Laser alignment of dibromo(dimethyl)silane at 30 GW/cm²

Treat dibromo(dimethyl)silane (SMILES C[Si](C)(Br)Br) as a rigid rotor with polarizabilities 15.56, 13.9 and 13.01 Å³ along its principal axes of inertia a, b and c (B3LYP/def2-SVPD), in a linearly polarized, nonresonant laser. With no angular momentum about the polarization, a state is a function of the polarization's direction n = (x, y, z) in that frame. In GHz, with L = −i n×∇ on the unit sphere, rounded rotational constants, a coupling of 0.3163 per Å³·GW/cm² and an isotropic shift dropped,

H = 2.04 L_x² + 0.822 L_y² + 0.723 L_z² − 24.2x² − 8.4y².

Ignoring nuclear spin, bound the ground level E, the distance δ to the lowest level that is odd under n → −n, and the alignment ⟨x²⟩. All claims are about this model, not about experiment.

Bounds, including derived ones, are rounded outwards (lower ones down, upper ones up). Percentages come from the printed numbers.

Write X = x², Y = y² and Z = z², so that X + Y + Z = 1. Since ‖(iL_x − w·yz)ψ‖² ≥ 0, L_x² ≥ w(Z − Y) − w²YZ for any real w, and cyclically for the other axes. The choices w = (−0.61, 4.78, −4.17) give

2.04 L_x² ≥ −1.2444(Z − Y) − 0.759084YZ,
0.822 L_y² ≥ 3.92916(X − Z) − 18.7813848ZX,
0.723 L_z² ≥ −3.01491(Y − X) − 12.5721747XY,

so H ≥ U ≈ −17.2559X − 10.1705Y − 5.1736Z − 0.7591YZ − 18.7814ZX − 12.5722XY. A quadratic on a triangle is lowest at a corner, or at a stationary point of an edge or of the inside. The corners give −17.2559, −10.1705 and −5.1736, and the stationary points −17.8533 at (0.822, 0, 0.178), −17.8546 at (0.782, 0.218, 0) and −17.8553 at (0.797, 0.135, 0.068). Hence E ≥ −17.856, where the potential alone gives −24.2.

The table shows what each square is worth, with the other w's optimized again. If the w's add to zero, U is the local energy of the exponential of a quadratic form, as in Barta's method. Slack is the distance to the best upper bound below, −17.189763444, relative to the zero-point energy 7.01.

choice | bound | slack
all three free | −17.856 | 9.5%
sum zero: (−0.61, 4.8, −4.19) | −17.856 | 9.5%
without 2.04 L_x² | −17.883 | 9.9%
without 0.822 L_y² | −20.36 | 45%
without 0.723 L_z² | −19.58 | 34%

Here the third free parameter gains almost nothing over Barta's form.

From above, |x|⁴ has ⟨x²⟩ = 9/11 and energy 1.545·16/7 − 24.2·9/11 − 8.4/11, so E ≤ −17.032, too high by 2.3% of the zero-point energy. To converge, keep the spherical harmonics of one parity up to degree J (Ritz's upper bound), and among the rest replace the potential by −24.2. That lowers H and leaves only degree J + 2 coupled, while higher degrees lie above 0.723(J + 4)(J + 5) − 24.2.

J (even, odd) | E | odd level | δ | time
0, 1 | [−23, −10] | [−20.1, −14.6] | [−11, 9] | 10 ms
2, 3 | [−18.0, −16.4] | [−17.29, −16.99] | [−0.9, 1.1] | 10 ms
4, 5 | [−17.203, −17.159] | [−17.1697, −17.1644] | [−0.011, 0.039] | 10 ms
6, 7 | [−17.18985, −17.18935] | [−17.168539, −17.168499] | [0.02081, 0.02136] | 20 ms
8, 9 | [−17.1897638, −17.1897612] | [−17.16853294, −17.16853279] | [0.0212282, 0.0212311] | 20 ms
10, 11 | [−17.189763452, −17.189763444] | [−17.168532921, −17.168532919] | [0.0212305, 0.0212306] | 40 ms

This passes the three squares at J = 4. Without the laser δ would be 1.545, so it is now 0.014 of that. E is concave in the coefficient 24.2 of −x², with slope −⟨x²⟩. It is at least −17.03035 at 24 and −17.34941 at 24.4, and at most −17.18976 midway. So (−17.03035 + 17.18976)/0.2 ≤ ⟨x²⟩ ≤ (−17.18976 + 17.34941)/0.2, and the a axis of dibromo(dimethyl)silane has 0.7970 ≤ ⟨x²⟩ ≤ 0.7983. The last Ritz state has means (0.798, 0.107, 0.095) for (X, Y, Z), uncertified.

Gaps and ratios use the printed bounds unless stated. Intermediate decimals and uncertified values are each rounded from full precision.